Be³⁺ in an anisotropic trap, m = 2, odd in z: a moment bootstrap for the energy, and which identities to add

An electron moves at distance r from a charge 4 fixed at the origin, and at distance ρ from the z axis. A harmonic trap centred on the origin has frequency 0.2 along z and 0.6 across. E is the lowest level with angular momentum 2 about the z axis that is odd in z. In atomic units
  H = −∇²/2 + V, with V = −4/r + 9ρ²/50 + z²/50.
A large variational calculation gives E ≈ 0.59544 (computed). The task is to prove a lower bound without a basis set.

The configurations are 0 ≤ ρ ≤ r, and V = −4/r + r²/50 + 4ρ²/25. The lowest state is unique and has no nodes beyond those that its symmetry forces, so it is χ times a function of r and ρ, where χ = (x + iy)²z. As ∇²χ = 0, ∇²(χf) = χΔf, where Δf = ∇²f + 2∇χ·∇f/χ. Then
  |∇r|² = 1, |∇ρ|² = 1, ∇r·∇ρ = ρ/r, Δr = 8/r, Δρ = 5/ρ.

Let ψ be the lowest state, ⟨X⟩ the mean of X with weight |ψ|², and g = ∇ ln(ψ/χ). For any function f, ⟨f(H − E)⟩ = 0, which after integrating by parts reads
  ⟨f|g|²/2 + f(V − E) − Δf/4⟩ = 0.
For any vector field Y, integrating by parts gives
  ⟨Y·g + div Y/2⟩ = 0,
where div includes the weight |χ|², so that div(h∇v) = ∇h·∇v + hΔv. Here Y and ∇f must stay bounded near the charges, have no jumps, and grow at most like a power, so that no boundary term is left. The bootstrap keeps a few of these identities, forgets that they come from a wave function, and allows any probability distribution of the configuration and of g that satisfies them. The bound is the lowest energy of any allowed distribution. An identity that this distribution already satisfies can't improve it alone. One that it violates may not either, if other distributions tie with it. To prove a bound, add the identities with multipliers, so that f and Y become sums, and κ multiplies the virial theorem, ⟨|g|²/2 − V′/2⟩ = 0, where V′ is the derivative of V with respect to a dilation, which multiplies each term by its degree in length. Completing the square in g gives
  ⟨f(V − E) − κV′/2 − Δf/4 + div Y/2 − |Y|²/(2(f + κ))⟩ ≤ 0, provided that f ≥ 0 and f + κ ≥ 0.
So if the function in these brackets is nowhere negative with E₀ in place of E, then (E − E₀)⟨f⟩ ≥ 0, and E ≥ E₀. “Proved” means that this was verified rigorously for all configurations by Bernstein subdivision. Proved bounds are rounded down, and the gaps and their percentages come from the bounds and E as printed. Limits are for ε → 0⁺, and a vanishing probability can still add to a mean that is large there. The distributions are rounded, so they meet even the kept identities only to within about 3% of their terms.

Each round scans a list of 17 simple identities for single additions, taking each f with its matching Y. It also looks for groups, by adding all the identities up to some degree and, if they gain, dropping the least useful in turn. It sets aside additions that gain too little, are numerically doubtful, or would bring more than 6 new identities or 17 in all. Of the rest it keeps the one with the largest estimate of ln(old gap/new gap)/(n + 1), even if another has a better bound. Here n is the number of identities added, and the gap is to the computed E. Any other additions shown are picked afterwards, and only if their bounds are worse and don't nearly tie. The tests on the distributions also come afterwards, and play no part in the choice.

Start with (1) and (2):
  (1) f = 1: ⟨|g|²⟩/2 − 4⟨1/r⟩ + ⟨r²⟩/50 + 4⟨ρ²⟩/25 − E = 0.
  (2) Y = ∇r: ⟨∇r·g⟩ + 4⟨1/r⟩ = 0.
With f = 1 and Y = 1.3∇r, E ≥ −0.27 is proved, which leaves a gap of 0.87 to the computed E.
The allowed distribution with the lowest energy is about this one (computed), which no wave function has:
  probability 1 at r = 3.1, ρ = 0 (along the axis), with g = −1.3∇r

Round 1. Some of the candidate identities, tested on this distribution with E = −0.27:
  (3) Y = r∇r: ⟨r∇r·g⟩ + 9/2 = 0.
    Here the left side is −4.03 + 4.50 ≈ 0.47.
  (4) The virial theorem, from ⟨[H, G]⟩ = 0 for the generator G of dilations: ⟨|g|²⟩/2 − 2⟨1/r⟩ − ⟨r²⟩/50 − 4⟨ρ²⟩/25 = 0.
    Here the left side is 0.845 − 0.645 − 0.192 + 0 ≈ 0.008.
  (5) f = r: ⟨r|g|²⟩/2 − 2⟨1/r⟩ − 4 + ⟨r³⟩/50 + 4⟨rρ²⟩/25 − E⟨r⟩ = 0.
    Here the left side is 2.62 − 0.65 − 4.00 + 0.60 + 0 + 0.84 ≈ −0.59.
  (6) Y = ρ∇ρ: ⟨ρ∇ρ·g⟩ + 3 = 0.
    Here the left side is 0 + 3.00 ≈ 3.00.
Adding identities to those kept so far would give (computed):
  (3): E ≥ −0.22
  (4): no gain (meaning under about 1% of what is left to gain)
  (3) and (5): E ≥ −0.22
  (6): E ≥ 0.46
Keep (6). With f = 1 and Y = 1.36∇r + 0.243ρ∇ρ, E ≥ 0.458 is proved, which leaves a gap of 0.14.
The allowed distribution with the lowest energy is about this one (computed), which no wave function has:
  probability 0.76 at r = 2.11, ρ = 2.11 (perpendicular to the axis), with g = −1.36∇r − 0.513∇ρ
  probability 0.24 at r = 3.2, ρ = 0 (along the axis), with g = −1.36∇r

Round 2. Some of the candidate identities, tested on this distribution with E = 0.458:
  (7) f = r²: ⟨r²|g|²⟩/2 − 9/2 − 4⟨r⟩ + ⟨r⁴⟩/50 + 4⟨r²ρ²⟩/25 − E⟨r²⟩ = 0.
    Here the left side is 8.21 − 4.50 − 9.49 + 0.80 + 2.41 − 2.68 ≈ −5.25.
  (8) Y = r²∇r: ⟨r²∇r·g⟩ + 5⟨r⟩ = 0.
    Here the left side is −9.7 + 11.9 ≈ 2.2.
  (4) as above.
    Here the left side is 1.56 − 0.87 − 0.12 − 0.54 ≈ 0.03.
  (9) f = rρ²: ⟨rρ²|g|²⟩/2 − 3⟨r⟩ − 3⟨ρ²/r⟩ − 4⟨ρ²⟩ + ⟨r³ρ²⟩/50 + 4⟨rρ⁴⟩/25 − E⟨rρ²⟩ = 0.
    Here the left side is 12.5 − 7.1 − 4.8 − 13.5 + 0.6 + 5.1 − 3.3 ≈ −10.5.
  (10) Y = rρ²∇r: ⟨rρ²∇r·g⟩ + 11⟨ρ²⟩/2 = 0.
    Here the left side is −13.4 + 18.6 ≈ 5.2.
Adding identities to those kept so far would give (computed):
  (7) and (8): E ≥ 0.478
  (4): no gain
  (9) and (10): E ≥ 0.551
Keep (9) and (10). Leaving one of them out would give, for example (computed):
  (9) alone: no gain
With f = 1 + 0.014rρ² and Y = (1.14 + 0.05rρ²)∇r + 0.32ρ∇ρ, E ≥ 0.549 is proved, which leaves a gap of 0.046.
The allowed distribution with the lowest energy is about this one (computed), which no wave function has:
  probability 0.69 at r = 1.98, ρ = 1.98 (perpendicular to the axis), with g = −1.38∇r − 0.571∇ρ
  probability 0.24 at r = 2.8, ρ = 0 (along the axis), with g = −1.14∇r
  probability 0.07 at r = 5.4, ρ = 2.9 (at 32° to the axis), with g = −2.09∇r − 0.57∇ρ

Round 3. Some of the candidate identities, tested on this distribution with E = 0.549:
  (4) as above.
    Here the left side is 1.68 − 0.89 − 0.13 − 0.53 ≈ 0.13.
  (11) Y = rρ∇ρ: ⟨rρ∇ρ·g⟩ + 3⟨r⟩ + ⟨ρ²/r⟩/2 = 0.
    Here the left side is −7.13 + 7.25 + 0.74 ≈ 0.86.
  (7) as above.
    Here the left side is 12.5 − 4.5 − 9.7 + 1.7 + 4.4 − 3.6 ≈ 0.8.
  (8) as above.
    Here the left side is −12.3 + 12.1 ≈ −0.2.
  (12) f = ρ²: ⟨ρ²|g|²⟩/2 − 3 − 4⟨ρ²/r⟩ + ⟨r²ρ²⟩/50 + 4⟨ρ⁴⟩/25 − E⟨ρ²⟩ = 0.
    Here the left side is 6.91 − 3.00 − 5.90 + 0.56 + 2.49 − 1.81 ≈ −0.75.
  (13) Y = ρ²∇r: ⟨ρ²∇r·g⟩ + 5⟨ρ²/r⟩ = 0.
    Here the left side is −6.69 + 7.38 ≈ 0.69.
Adding identities to those kept so far would give (computed):
  (4): E ≥ 0.5551
  (11): E ≥ 0.5712
  (7) and (8): E ≥ 0.5515
  (12) and (13): E ≥ 0.5706
Keep (11). With f = 1 + 0.016rρ² and Y = (1.202 + 0.045rρ²)∇r + (0.182ρ + 0.06rρ)∇ρ, E ≥ 0.57 is proved, which leaves a gap of 0.025.
The allowed distribution with the lowest energy is about this one (computed), which no wave function has:
  probability 0.44 at r = 2.22, ρ = 2.22 (perpendicular to the axis), with g = −1.44∇r − 0.595∇ρ
  probability 0.36 at r = 2, ρ = 0 (along the axis), with g = −1.2∇r
  probability 0.2 at r = 3.26, ρ = 2.57 (at 52° to the axis), with g = −1.61∇r − 0.722∇ρ

Round 4. Some of the candidate identities, tested on this distribution with E = 0.57:
  (5) as above.
    Here the left side is 4.15 − 0.88 − 4.00 + 0.29 + 1.46 − 1.34 ≈ −0.32.
  (3) as above.
    Here the left side is −4.27 + 4.50 ≈ 0.23.
  (4) as above.
    Here the left side is 1.66 − 0.88 − 0.11 − 0.56 ≈ 0.11.
Adding identities to those kept so far would give (computed):
  (3) and (5): E ≥ 0.5916
  (4): E ≥ 0.5751
Keep (3) and (5). Leaving one of them out would give, for example (computed):
  (5) alone: no gain
  (3) alone: E ≥ 0.5831
With f = 1 + 0.086r + 0.00105rρ² and Y = (1.043 + 0.28r + 0.0015rρ²)∇r + (0.097ρ + 0.083rρ)∇ρ, E ≥ 0.5915 is proved, which leaves a gap of 0.0039.
The allowed distribution with the lowest energy is about this one (computed), which no wave function has:
  probability 0.61 at r = 2.43, ρ = 1.67 (at 43° to the axis), with g = −1.43∇r − 0.41∇ρ
  probability 0.23 at r = 1.63, ρ = 1.63 (perpendicular to the axis), with g = −1.32∇r − 0.33∇ρ
  probability 0.16 at r = 3.8, ρ = 2.9 (at 50° to the axis), with g = −1.58∇r − 0.879∇ρ
  probability 0.01ε at r = ε, ρ = 0 (at the origin, along the axis), with g = −1.04∇r

Round 5. Some of the candidate identities, tested on this distribution with E = 0.5915:
  (4) as above.
    Here the left side is 1.66 − 0.89 − 0.13 − 0.59 ≈ 0.05.
  (13) as above.
    Here the left side is −6.95 + 7.15 ≈ 0.20.
Adding identities to those kept so far would give (computed):
  (4): E ≥ 0.5925
  (13): E ≥ 0.5933
Keep (13). With f = 1 + 0.026r + 0.00015rρ² and Y = (1.013 + 0.197r + 0.012ρ² − 0.0046rρ²)∇r + (0.1211ρ + 0.056rρ)∇ρ, E ≥ 0.5932 is proved, which leaves a gap of 0.0022.
The allowed distribution with the lowest energy is left out, because once rounded it would make an addition that gains look useless.

Round 6. Some of the candidate identities:
  (14) f = r³: ⟨r³|g|²⟩/2 − 15⟨r⟩/2 − 4⟨r²⟩ + ⟨r⁵⟩/50 + 4⟨r³ρ²⟩/25 − E⟨r³⟩ = 0.
  (15) Y = r³∇r: ⟨r³∇r·g⟩ + 11⟨r²⟩/2 = 0.
Adding identities to those kept so far would give (computed):
  (14) and (15): E ≥ 0.59377
  (8): E ≥ 0.59343
  (4) and (8): E ≥ 0.59454
  (4): E ≥ 0.59337
Keep (4) and (8). With f = 1 + 0.2885r + 0.000022rρ², Y = (1.21133 + 0.47r + 0.035r² + 0.001ρ² − 0.0004rρ²)∇r + (0.0554ρ + 0.1456rρ)∇ρ and κ = 0.1, E ≥ 0.59451 is proved, which leaves a gap of 0.00093.
The allowed distribution with the lowest energy is about this one (computed), which no wave function has:
  probability 0.353 at r = 1.8, ρ = 1.8 (perpendicular to the axis), with g = −1.34∇r − 0.35∇ρ
  probability 0.31 at r = 3.24, ρ = 2.49 (at 50° to the axis), with g = −1.52∇r − 0.645∇ρ
  probability 0.12 at r = 3.1, ρ = 2.2 (at 45° to the axis), with g = −1.51∇r − 0.559∇ρ
  probability 0.11 at r = 1.55, ρ = 0 (along the axis), with g = −1.31∇r
  probability 0.098 at r = 2.7, ρ = 0 (along the axis), with g = −1.46∇r
  probability 0.009 at r = 4, ρ = 3.8 (at 72° to the axis), with g = −1.62∇r − 1.07∇ρ

Round 7. Some of the candidate identities, tested on this distribution with E = 0.59451:
  (16) Y = r²ρ∇ρ: ⟨r²ρ∇ρ·g⟩ + 3⟨r²⟩ + ⟨ρ²⟩ = 0.
    Here the left side is −23.7 + 20.0 + 3.8 ≈ 0.1.
  (7) as above.
    Here the left side is 12.2 − 4.5 − 9.9 + 1.1 + 5.0 − 4.0 ≈ −0.1.
  (12) as above.
    Here the left side is 7.26 − 3.00 − 5.79 + 0.63 + 3.25 − 2.25 ≈ 0.10.
  (17) Y = ρ³∇ρ: ⟨ρ³∇ρ·g⟩ + 4⟨ρ²⟩ = 0.
    Here the left side is −15.5 + 15.1 ≈ −0.4.
Adding identities to those kept so far would give (computed):
  (16): no gain
  (7): no gain
  (12): E ≥ 0.59473
  (17): E ≥ 0.59484
Keep (17). With f = 1 + 0.2614r + 0.00002rρ², Y = (1.18845 + 0.405r + 0.034r² + 0.017ρ² + 0.0018rρ²)∇r + (0.12064ρ + 0.1166rρ − 0.0026ρ³)∇ρ and κ = 0.09, E ≥ 0.59482 is proved, which leaves a gap of 0.00062.
The allowed distribution with the lowest energy is about this one (computed), which no wave function has:
  probability 0.427 at r = 3.23, ρ = 2.51 (at 51° to the axis), with g = −1.55∇r − 0.624∇ρ
  probability 0.41 at r = 1.77, ρ = 1.63 (at 67° to the axis), with g = −1.33∇r − 0.34∇ρ
  probability 0.1 at r = 2.7, ρ = 0 (along the axis), with g = −1.41∇r
  probability 0.063 at r = 1.6, ρ = 0 (along the axis), with g = −1.28∇r

Round 8. Some of the candidate identities, tested on this distribution with E = 0.59482:
  (14) as above.
    Here the left side is 36.2 − 18.6 − 26.5 + 3.4 + 15.5 − 11.2 ≈ −1.2.
  (15) as above.
    Here the left side is −36.1 + 36.5 ≈ 0.4.
  (7) as above.
    Here the left side is 12.2 − 4.5 − 9.9 + 1.1 + 5.0 − 3.9 ≈ 0.0.
  (12) as above.
    Here the left side is 7.26 − 3.00 − 5.79 + 0.63 + 3.17 − 2.25 ≈ 0.02.
Adding identities to those kept so far would give (computed):
  (14) and (15): E ≥ 0.59510
  (7): no gain
  (12): E ≥ 0.59485
Keep (14) and (15). Leaving one of them out would give, for example (computed):
  (14) alone: no gain
With f = 1 + 0.1981r + 0.00046r³ − 0.000457rρ², Y = (1.13422 + 0.358r + 0.019r² + 0.0176ρ² + 0.00197r³ − 0.00067rρ²)∇r + (0.12512ρ + 0.0989rρ − 0.0024ρ³)∇ρ and κ = 0.07, E ≥ 0.59509 is proved, which leaves a gap of 0.00035.

With 14 identities, the gap is 0.040% of the first one.